Is there a gap in a qutrit chain with the moves 10 ↔ 20, 11 ↔ 22 and 12 ↔ 21?

Each site of an infinite chain has the states |0⟩, |1⟩, |2⟩, and H = Σhᵢ, where hᵢ acts on 2 consecutive sites as 2P₁ + P₂ + P₃ + 2P₄, with orthogonal projectors on
P₁: 2|10⟩ + |20⟩
P₂: |11⟩ − |22⟩
P₃: |12⟩ + |21⟩
P₄: |01⟩
Bound Δ, the infimum of the positive spectrum over all finite defects and domain walls between zero-energy states.

All bounds are rounded outwards (lower ones down, upper ones up). The percentage width comes from the printed bounds.

The moves conserve the count N(1) + N(2). Up to period 3, the repeating pattern on which no term acts is 0.

Upper bounds. H maps a finite defect in such patterns only to other shapes and positions of it, and any positive level among these is at least Δ. A search of hundreds of defects for low levels gave these examples:
- …000 11 000…, …000 22 000…, …000 12 000… and …000 21 000… form a closed class, which stays in place. On it 10H = [[41,−5,8,0], [−5,9,0,8], [8,0,29,5], [0,8,5,21]]. Here the lowest level is (5 − √17)/2 ≤ 0.4385.
- …000 101 000…, …000 201 000…, …000 102 000… and …000 202 000… form a closed class, which stays in place. On it 5H = [[36,4,4,0], [4,20,0,4], [4,0,20,4], [0,4,4,4]]. Here the lowest level is (20 − 8√5)/5 ≤ 0.4223.
- …000 1 000… and …000 2 000… form a closed class, which stays in place. On it 5H = [[18,4], [4,2]]. Here the lowest level is (10 − 4√5)/5 ≤ 0.211146.

On 3 sites, h₁+h₂ splits the strings on which it acts into connected classes:
001: 2
010 020: [[18,4], [4,2]]/5, characteristic polynomial 5x² − 20x + 4, eigenvalues (10 − 4√5)/5, (10 + 4√5)/5
011 022 (and 1 more with this spectrum): [[5,−1], [−1,1]]/2, characteristic polynomial x² − 3x + 1, eigenvalues (3 − √5)/2, (3 + √5)/2
100 200 (and 1 more with this spectrum): [[8,4], [4,2]]/5, eigenvalues 0, 2
101 201: [[18,4], [4,12]]/5, eigenvalues 2, 4
110 120 210 220: [[21,8,0,−5], [8,9,5,0], [0,5,21,8], [−5,0,8,9]]/10, characteristic polynomial (x² − 3x + 1)², eigenvalues (3 − √5)/2 (×2), (3 + √5)/2 (×2)
111 122 212 221 (and 1 more with this spectrum): [[2,−1,0,−1], [−1,2,1,0], [0,1,2,1], [−1,0,1,2]]/2, eigenvalues 0, 1 (×2), 2

A short certificate, checked exactly, is M = 0.5{h₁,h₂} + 0.5{h₂,h₃} + {h₁,h₃} + ΣᵢΣ_P aᵢ(P) g(P) Pᵢ ≥ 0, where h = Σg(P) P:
projector | g | a₁, a₂, a₃ | g − Σa
P₁ | 2 | 0.01, 1.05, 0.77 | 0.17
P₂, P₃ | 1 | 0.25, 0.33, 0.25 | 0.17
P₄ | 2 | 0.78, 1.04, 0.01 | 0.17
The anticommutators have total weight 1 at each distance up to 2, as in H², and farther terms commute and have products ≥ 0. So the translates of M add up to at most H² − 0.17H, and Δ ≥ 0.17.

Lower bounds. Let εₘ be the least nonzero level of m consecutive terms with open ends. Terms more than 1 apart commute, so their products are ≥ 0, and ‖h‖ ≤ 2. Squaring the block and adding its translates, as Knabe did, then gives Δ ≥ (mεₘ − 2)/(m − 1), which no length below makes positive. Gosset and Mozgunov's weights j(m + 1 − j) on the terms give (ε₇ − 1/6) at m = 7. More flexibly, a semidefinite program makes Σᵢⱼhᵢhⱼ/(m − |i − j|) − γΣhᵢ/m + Y⊗1 − 1⊗Y ≥ 0 on the block, where Y acts on the excited states of m − 1 terms, within each class of strings that they connect. Over all translates Y cancels and only distant products are missing, so H² ≥ γH and Δ ≥ γ.
m | largest matrix | εₘ ≥ | in the class of | Gosset–Mozgunov | unknowns in Y | γ | seconds
2 | 4 | 0.2111 | 010 | none | 4 | none | 0.02
3 | 8 | 0.2111 | 0010 | none | 37 | 0.211145 | 0.09
4 | 16 | 0.2111 | 00010 | none | – | not run | 0.04
5 | 32 | 0.2111 | 000010 | none | – | not run | 0.1
6 | 64 | 0.2111 | 0000010 | none | – | not run | 0.2
7 | 128 | 0.2111 | 00000010 | 0.0444 | – | not run | 0.6

What mattered at m = 3. Each version of that inequality is limited by a worst block state (uncertified), whose products at distance 0, 1, … add up to about the best γ, in units of its energy. With Y = 0 it has 25, 50, 25% of its energy on successive terms (averaged over degenerate states), whereas Y forces equal shares.
version | % of its energy in the leading parts of h | products by distance | γ
Y = 0 | P₁: 50, P₄: 50 | 2.000, −2.683, ≈0 | none
no products beyond distance 1 | P₂: 53, P₁: 17, P₄: 17, P₃: 13 | 1.333, −1.333 | none
full | P₁: 50, P₄: 50 | 2.000, −1.789, ≈0 | 0.211145

So 0.211145 ≤ Δ ≤ 0.211146, a width of under 0.001% of the upper bound.